Gap of an XYZ ferromagnet at its factorizing field on the centred square lattice

Spins ½ sit on the centred square lattice (each corner site has 4 axial bonds and 4 diagonal bonds; each centre site has 4 diagonal bonds). H sums a term h over the bonds: P + Q on axial bonds and (1/2)P + (1/2)Q on diagonal bonds, where P projects on 3|↑↑⟩ − 5|↓↓⟩ and Q on the singlet. Bound the least nonzero level Δ in the limit of large tori.

All bounds are rounded outwards (lower ones down, upper ones up). The percentage width comes from the printed bounds.

In Pauli matrices, h = 1/2 − (8/17)XX′ − (1/34)YY′ − (2/17)(Z + Z′) on axial bonds and h = 1/4 − (4/17)XX′ − (1/68)YY′ − (1/17)(Z + Z′) on diagonal bonds. The two uniform products of |↑⟩ ± (√15/5)|↓⟩ have zero energy, and overlap by 1/4 per site. This H also governs the second moments of a random circuit of Haar gates on sites of dimension 4.

Upper bounds. Call one ground state's spin 0 and the orthogonal spin 1. Then h on axial bonds gives 01 the energy 16/17 and 11 the energy 2/17, with amplitude −1/17 for 01 ↔ 10 and −√15/17 for 01 ↔ 11; h on diagonal bonds gives 01 the energy 8/17 and 11 the energy 1/17, with amplitude −1/34 for 01 ↔ 10 and −√15/34 for 01 ↔ 11. Waves of a few flips become orthogonal to both ground states on large tori. One flip spread evenly over all sites costs 2 × 15/17 + 4 × 15/34 = 60/17. The normalized uniform waves of one flip on corner sites, one flip on centre sites, two on axial bonds and two on diagonal bonds have the matrix [[92/17,−2/17,−2√30/17,−√15/17], [−2/17,32/17,0,−√15/17], [−2√30/17,0,162/17,−√2/17], [−√15/17,−√15/17,−√2/17,111/17]], whose lowest level gives Δ ≤ 1.8665. The best one-flip Bloch wave found gives Δ ≤ 1.879. Bloch waves of all configurations within 1, 2 moves of one flip (8, 50 per cell, 0.04 s) give 1.8665, 1.8662, and 99.7% of the best one's weight is on single flips. Allowing up to 4 moves gains nothing in the first 5 digits.

Lower bounds come from H² ≥ γH. In H², products of disjoint bonds are ≥ 0, and adjacent ones obey {h,h′} ≥ −c(h + h′), with c set by the worse parity sector of three spins:
axial then axial, on ↑↑↑, ↓↓↑, ↓↑↓, ↑↓↓: h + h′ = [[18,−15,0,−15], [−15,42,−17,0], [0,−17,34,−17], [−15,0,−17,42]]/34, {h,h′} = [[81,−195,255,−195], [−195,425,−357,257], [255,−357,289,−357], [−195,257,−357,425]]/578, c = 4/17
axial then diagonal, on ↑↑↑, ↓↓↑, ↓↑↓, ↑↓↓: h + h′ = [[27,−30,0,−15], [−30,67,−17,0], [0,−17,51,−34], [−15,0,−34,59]]/68, {h,h′} = [[81,−195,255,−195], [−195,425,−357,257], [255,−357,289,−357], [−195,257,−357,425]]/1156, c = 2√2/17 ≤ 0.167
diagonal then diagonal, on ↑↑↑, ↓↓↑, ↓↑↓, ↑↓↓: h + h′ = [[18,−15,0,−15], [−15,42,−17,0], [0,−17,34,−17], [−15,0,−17,42]]/68, {h,h′} = [[81,−195,255,−195], [−195,425,−357,257], [255,−357,289,−357], [−195,257,−357,425]]/2312, c = 2/17
Also h² = h on axial bonds and h² = (1/2)h on diagonal bonds. So the weakest bonds, the axial ones, are left with γ = 1 − 6 × 4/17 − 8 × 0.167 ≈ −1.7, which proves nothing.

Knabe's argument squares the star of bonds at each site, which counts each adjacent pair once and each h² twice. The star of 8 at corner sites has gap ≥ 0.466 and the star of 4 at centre sites has gap ≥ 0.433 (a root of 1156x³ − 3196x² + 2587x − 615). Then the weakest bonds, the axial ones, are left with γ = 0.466 + 0.466 − 1 ≈ −0.068, which proves nothing.
The triangles of bonds have gap (81 − 5√17)/68 ≥ 0.888. Square each instead, correct the count of h², and pay c for the adjacent pairs left over. Then the weakest bonds, the axial ones, are left with γ = 2 × 0.888 − 1 − 6 × 4/17 − 4 × 0.167 ≈ −1.3, which proves nothing.

A semidefinite program instead splits H² − γH, sharing out its nearby products and each P and Q among clusters so that every cluster's operator is ≥ 0:
clusters added | shapes so far | unknown weights | Δ ≥ | seconds
three connected sites | 7 | 18 | 0.131 | 0.06
a site with its neighbours and all their mutual bonds | 9 | 54 | 1.8606 | 5
loops of 3 and 4 sites | 10 | 58 | 1.8606 | 5
all connected sets of 4 | 31 | 245 | 1.8606 | 6
all connected sets of 5 | 123 | 1630 | 1.8643 | 15
two loops with a common bond, up to 7 sites | 124 | 1644 | 1.8646 | 16
Without the products of disjoint bonds, the last row would give 1.47.

So 1.8646 ≤ Δ ≤ 1.8662, a width of 0.086% of the upper bound.